Cutting a 12-site piece of the triangular lattice into fragments: lower bounds in the Hubbard model

The sites, with one orbital each, lie on a triangular grid:

         1
       2   3
 4   5       6   7   8
       9  10      11
        12

The 15 nearest-neighbour bonds are 1–2–3, 4–5, 6–7–8, 9–10, 1–3, 2–5, 3–6, 5–9, 6–10, 7–11, 8–11, 9–12 and 10–12. The Hamiltonian is H = −t Σ hᵢⱼ + Σ εᵢnᵢ + U Σ nᵢ↑nᵢ↓, where hᵢⱼ = Σσ (c†ᵢσ cⱼσ + h.c.) hops along a bond. Here t = 1 and U = 12, so energies are in units of t. The site energy εᵢ is 1 on sites 2 and 9, and 0 elsewhere.

We bound E₀, the lowest energy of this finite lattice model with 10 electrons, using interacting pieces of at most six sites.

Bounds are rounded outwards (lower ones down, upper ones up, after a tiny safety margin that can shift even round values). Gaps and percentages come from the printed numbers.

From above, the best determinant found, which breaks spin symmetry with |n↑ − n↓| up to 0.99, gives −3.966 and a Lanczos vector of spin 0 over 627,264 determinants gives E₀ ≤ −6.063, with a hopping energy of −9.62. For a lower bound, put xᵢ = nᵢ − 1 and qᵢ = xᵢ²/2. Since Σxᵢ = −2, the on-site terms equal 12Σqᵢ + x₂ + x₉ − 10, and any multiple μ(Σxᵢ + 2) can be subtracted. If H is cut into pieces, E₀ is at least the sum of their lowest eigenvalues, each taken over all electron numbers N and spins S (Anderson's bound).

Start with the bonds. Each term is shared equally among those of the 15 pieces that contain it. Here μ = −4.8, which leaves a constant of −0.4. Like pieces share a row.

piece | how many | N, S | energy ≥
−h₁₂ + 6q₁ + 4q₂ + 2.4x₁ + (29/15)x₂ | 2 | 2, 0 | −0.706
−h₁₃ + 6q₁ + 4q₃ + 2.4x₁ + 1.6x₃ | 4 | 2, 0 | −0.715
−h₂₃ + 4(q₂ + q₃) + (29/15)x₂ + 1.6x₃ | 4 | 2, 0 | −0.832
−h₃₆ + 4(q₃ + q₆) + 1.6(x₃ + x₆) | 3 | 2, 0 | −0.829
−h₄₅ + 12q₄ + 4q₅ + 4.8x₄ + 1.6x₅ | 1 | 2, 0 | −0.545
−h₈,₁₁ + 6(q₈ + q₁₁) + 2.4(x₈ + x₁₁) | 1 | 2, 0 | −0.606

So E₀ ≥ −0.4 − 2×0.706 − 4×0.715 − 4×0.832 − 3×0.829 − 0.545 − 0.606 = −11.638. The pieces' ground states disagree: ⟨q₅⟩ is 0.039 in {4, 5} but 0.074 in {5, 9} (the symmetry-averaged trial state has 0.072). Moving a little of a term to the piece where it contributes the higher energy raises the sum.

The next table tunes the shares, then adds a free-electron piece that spans the whole graph (its minimum is −Σ|one-electron levels|), and then lets overlapping pieces trade terms Sᵢ·Sⱼ, xᵢxⱼ and longer hops that cancel in the sum. Each entry has its own tuned μ. A piece that lies inside a larger one is dropped.

pieces | how many | sites in each | equal | tuned | free piece | trades | gap/hopping energy | seconds
bonds | 15 | 2 | −11.445 | −11.037 | −10.655 | −10.655 | 48% | 0.8
stars (a site and its neighbours) | 7 | 4 | −7.727 | −6.751 | −6.751 | −6.666 | 6.3% | 1.6
connected triples | 19 | 3 | −9.580 | −7.828 | −7.828 | −7.705 | 17% | 2.3
connected sets of four | 29 | 4 | −9.448 | −6.751 | −6.751 | −6.663 | 6.2% | 11
bonds with all their neighbours | 7 | 5–6 | −7.750 | −6.428 | −6.428 | −6.334 | 2.8% | 18

For the bonds with all their neighbours, the three steps remove 78%, 0% and 6% of the equal shares' gap.

Here is a whole certificate on the bonds with all their neighbours, with the shares from the column “tuned” rounded. Here μ = −3.72, which leaves a constant of −2.56. Copies are images under the symmetries of H. A piece's slack is its mean in the symmetry-averaged trial state less its bound.

piece | copies | N, S | energy ≥ | slack
−0.77h₁₂ − 0.19h₁₃ − 0.43h₂₃ − 0.74h₂₅ − 0.5h₄₅ − 0.26h₅₉ + 5.74q₁ + 8.5q₂ + 1.9q₃ + 6q₄ + 5.99q₅ + 0.86q₉ + 1.76x₁ + 3.46x₂ + 0.36x₃ + 1.86(x₄ + x₅) + 0.44x₉ | 2 | 4, 0 | −0.841 | 0.073
0.06q₁ + 0.05(q₂ + q₃) + 0.01q₅ + 0.02(x₁ + x₂ + x₃) | 2 | 4, several spins | −0.001 | 0.009
−0.23h₁₂ − 0.81h₁₃ − 0.57h₂₃ − 0.66h₃₆ − 0.2h₆₇ − 0.17h₆,₁₀ + 6.2q₁ + 2.59q₂ + 9.12q₃ + 3.88q₆ + 0.85q₇ + 0.49q₁₀ + 1.94x₁ + 0.8x₂ + 3.01x₃ + 1.2x₆ + 0.34x₇ + 0.22x₁₀ | 2 | 4, 0 | −0.716 | 0.086
−0.17(h₃₆ + h₆,₁₀) − 0.6h₆₇ − (h₇₈ + h₇,₁₁ + h₈,₁₁) + 0.44(q₃ + q₁₀) + 4.24q₆ + 10.3q₇ + 12(q₈ + q₁₁) + 0.11(x₃ + x₁₀) + 1.32x₆ + 3.04x₇ + 3.72(x₈ + x₁₁) | 1 | 6, 1 | −0.780 | 0.057

So E₀ ≥ −2.56 − 2×0.841 − 2×0.001 − 2×0.716 − 0.780 = −6.456. The slacks of all copies add up to 0.393, which is this certificate's gap, and 44% of that lies in the piece on {1, 2, 3, 6, 7, 10} and its image. The best entry in the table of all the cuts gives −6.334 ≤ E₀ ≤ −6.063.